Choosing moments to bound the energy of a six-site piece of the triangular lattice in the attractive Hubbard model

The sites, with one orbital each, lie on a triangular grid:

 1   2
   3   4   5
     6

The eight nearest-neighbour bonds are 1–2–3–4–5, 1–3, 2–4, 3–6 and 4–6. The Hamiltonian is H = −t Σ hᵢⱼ + U Σ nᵢ↑nᵢ↓, where hᵢⱼ = Σσ (c†ᵢσ cⱼσ + h.c.) hops along a bond. Here t = 1 and U = −2, so energies are in units of t.

E₀ is the lowest energy of this finite lattice model with four electrons. Which of 10 families of constraints raise a lower bound on it most cheaply?

Bounds are rounded outwards (lower ones down, upper ones up), and in the table of candidates, shares between 1.5% and 2% are rounded down. Unless stated otherwise, gaps and percentages come from the printed numbers.

The one-electron levels are −3.014, −0.848, −0.197, 0.725, 1.478 and 1.856, so four free electrons close a shell below a gap of 0.651, at a total of −7.72. With the interaction, the best determinant found gives E₀ ≤ −9.21195, and a numerical eigenvector of spin 0 over 225 determinants gives E₀ ≤ −9.51782. Their difference, 0.30587, serves as the correlation energy.

A ground state makes the matrix ⟨A†B⟩ positive semidefinite for A, B in any list of operators, and has ⟨A†(Σnᵢ − 4)⟩ = 0, so the least ⟨H⟩ under these conditions is a lower bound. The first list has 1, cᵢσ, nᵢ, nᵢ↑nᵢ↓, cᵢ↑cᵢ↓, the spins Sᵢ and their adjoints. Averaging over spin rotations leaves 117 unknown moments, and the bound is −11.72493, which up to rounding is the free value plus U for two pairs. No state has the optimal moments found. They make site 4 empty, single and double with probabilities p₀ = 0.566, p₁ = 0.000 and p₂ = 0.434, for which Cauchy–Schwarz limits √(⟨h₂₄⟩² + ⟨h₃₄⟩² + ⟨h₄₅⟩² + ⟨h₄₆⟩²) to √(8p₁)(√p₀ + √p₂) = 0.00, yet they have √(0.339² + 0.821² + 1.205² + 1.262²) = 1.96.

At site 2 the equations of motion are
  [c₂↑, H] = −c₁↑ − c₃↑ − c₄↑ − 2n₂↓c₂↑,
  [n₂↓c₂↑, H] = −2n₂↓c₂↑ − (n₂↓c₁↑ − S⁻₂c₁↓ + c†₁↓c₂↑c₂↓) − (n₂↓c₃↑ − S⁻₂c₃↓ + c†₃↓c₂↑c₂↓) − (n₂↓c₄↑ − S⁻₂c₄↓ + c†₄↓c₂↑c₂↓).
They suggest some of these 10 candidates, each taken together with adjoints, spin-rotated images and i ↔ j:
- Hubbard operators: nᵢ↓cᵢ↑ on the 6 sites
- bond hops: c†ᵢσ cⱼσ′ on the 8 bonds
- bond pairs: cᵢσ cⱼσ′ on the 8 bonds
- charge-dressed electrons: nᵢcⱼ↑ on the 8 bonds
- pair-dressed holes: c†ⱼ↓cᵢ↑cᵢ↓ on the 8 bonds
- spin twists: Sᵢ×Sⱼ on the 8 bonds
- assisted hops: Σσ (nᵢ,−σ − ½)c†ᵢσ cⱼσ on the 8 bonds
- distant charge dressings: nᵢcₖ↑ on the 6 pairs i, k two bonds apart
- distant pair dressings: c†ₖ↓cᵢ↑cᵢ↓ on the 6 pairs i, k two bonds apart
- three-site density matrices: ρ ⪰ 0 on the 11 connected triples

Each round tries every candidate left. The table gives the share of the remaining gap that it closes, and in brackets the moments that it adds. Of those that close at least 2% and a third of the round's largest share, the best per added moment is kept. A row ends when its family is kept. We stop after six rounds. Figures for sets whose bounds aren't printed use unrounded values.

candidate | round 1 | round 2 | round 3 | round 4 | round 5 | round 6
Hubbard operators | 90% (45)
bond hops | 86% (185) | 20% (169) | 18% (127) | 11% (100) | 1% (83) | 0% (83)
bond pairs | 0% (104) | 0% (88) | 0.4% (71) | 1% (71) | 1.7% (46) | 0% (39)
charge-dressed electrons | 0% (173) | 42% (195)
pair-dressed holes | 0% (158) | 28% (206) | 63% (284) | 62% (351)
spin twists | 0% (28) | 0% (28) | 0% (28) | 0% (28) | 0% (28) | 0% (28)
assisted hops | 63% (398) | 0.5% (368) | 4% (318) | 0% (304) | 0% (253) | 0% (253)
distant charge dressings | 0% (116) | 30% (140) | 47% (147)
distant pair dressings | 0% (104) | 25% (140) | 43% (264) | 50% (293) | 55% (225)
three-site density matrices | 83% (790) | 36% (748) | 44% (621) | 61% (605) | 60% (473) | 53% (473)

round | added | moments | largest block | seconds for the kept set | E₀ ≥ | gap/correlation energy
1 | Hubbard operators | 162 | 12 | 0.03 | −9.74011 | 73%
2 | charge-dressed electrons | 357 | 28 | 0.1 | −9.64624 | 42%
3 | distant charge dressings | 504 | 36 | 0.3 | −9.58627 | 22%
4 | pair-dressed holes | 855 | 52 | 0.8 | −9.54369 | 8.5%
5 | distant pair dressings | 1080 | 64 | 1.3 | −9.52942 | 3.8%
6 | three-site density matrices | 1553 | 64 | 4.1 | −9.52333 | 1.8%

The charge-dressed electrons work together with the Hubbard operators: they raise the bound by under 0.001 in round 1, but by 0.09387 in round 2. Once the Hubbard operators are in, the gain from bond hops falls from 1.898 to 0.043. Leaving one family out of the final set multiplies its gap by 3.3 (Hubbard operators), 3.5 (charge-dressed electrons), 2.3 (distant charge dressings), 2.9 (pair-dressed holes), 1.88 (distant pair dressings) and 2.1 (three-site density matrices).

Here are some uncertified moments of the optima found, beside the trial state's. Spin correlations are left out where the energy needn't fix them yet.

moment | round 1 | round 2 | round 6 | trial state
⟨n₁⟩ | 0.817 | 0.853 | 0.925 | 0.930
⟨n₂⟩ | 0.575 | 0.593 | 0.572 | 0.571
⟨n₃⟩ | 0.632 | 0.619 | 0.604 | 0.603
⟨n₄⟩ | 0.857 | 0.873 | 0.925 | 0.929
⟨n₅⟩ | 0.617 | 0.575 | 0.554 | 0.551
⟨n₁↑n₁↓⟩ | 0.286 | 0.287 | 0.298 | 0.299
⟨n₂↑n₂↓⟩ | 0.145 | 0.151 | 0.129 | 0.127
⟨n₃↑n₃↓⟩ | 0.148 | 0.137 | 0.127 | 0.125
⟨n₄↑n₄↓⟩ | 0.258 | 0.260 | 0.273 | 0.273
⟨n₅↑n₅↓⟩ | 0.235 | 0.204 | 0.173 | 0.170
⟨h₁₂⟩ | 1.153 | 1.166 | 1.219 | 1.223
⟨h₁₃⟩ | 0.948 | 0.962 | 1.004 | 1.008
⟨h₂₃⟩ | 1.026 | 1.037 | 1.066 | 1.069
⟨h₂₄⟩ | 0.521 | 0.508 | 0.434 | 0.430
⟨h₃₄⟩ | 0.834 | 0.848 | 0.828 | 0.829
⟨S₁·S₂⟩ | – | – | −0.112 | −0.112
⟨S₁·S₃⟩ | – | – | −0.081 | −0.081
⟨S₂·S₃⟩ | – | – | −0.090 | −0.090
⟨S₂·S₄⟩ | – | – | −0.020 | −0.019

The mean occupations per one-electron orbital, each rounded on its own, are:

level | round 1 | round 2 | round 6 | trial state
−3.014 | 1.980 | 1.976 | 1.965 | 1.965
−0.848 | 1.566 | 1.631 | 1.779 | 1.788
−0.197 | 0.358 | 0.276 | 0.143 | 0.133
0.725 | 0.072 | 0.083 | 0.068 | 0.068
1.478 | 0.014 | 0.015 | 0.018 | 0.019
1.856 | 0.009 | 0.020 | 0.027 | 0.028

With the multipliers checked in interval arithmetic, the families kept give −9.52333 ≤ E₀ ≤ −9.51782. For other values of U, here is the bracket with the first list and Hubbard operators, and the share of it that one more family closes.

U | −8 | 1 | 2 | 4 | 8 | 16
E₀ ≤ | −18.374 | −7.115 | −6.659 | −6.043 | −5.399 | −4.885
E₀ ≥ | −18.882 | −7.195 | −6.889 | −6.536 | −6.182 | −5.895
bond hops | 3% | 39% | 38% | 36% | 35% | 33%
bond pairs | 0% | 0% | 0% | 2% | 3% | 2%
charge-dressed electrons | 37% | 58% | 53% | 50% | 51% | 53%
pair-dressed holes | 20% | 42% | 37% | 31% | 25% | 16%
spin twists | 0% | 0% | 0% | 0% | 0% | 0%
assisted hops | 3% | 12% | 17% | 22% | 32% | 44%
distant charge dressings | 9% | 36% | 30% | 23% | 17% | 13%
distant pair dressings | 10% | 34% | 30% | 23% | 16% | 8%
three-site density matrices | 47% | 60% | 64% | 69% | 74% | 77%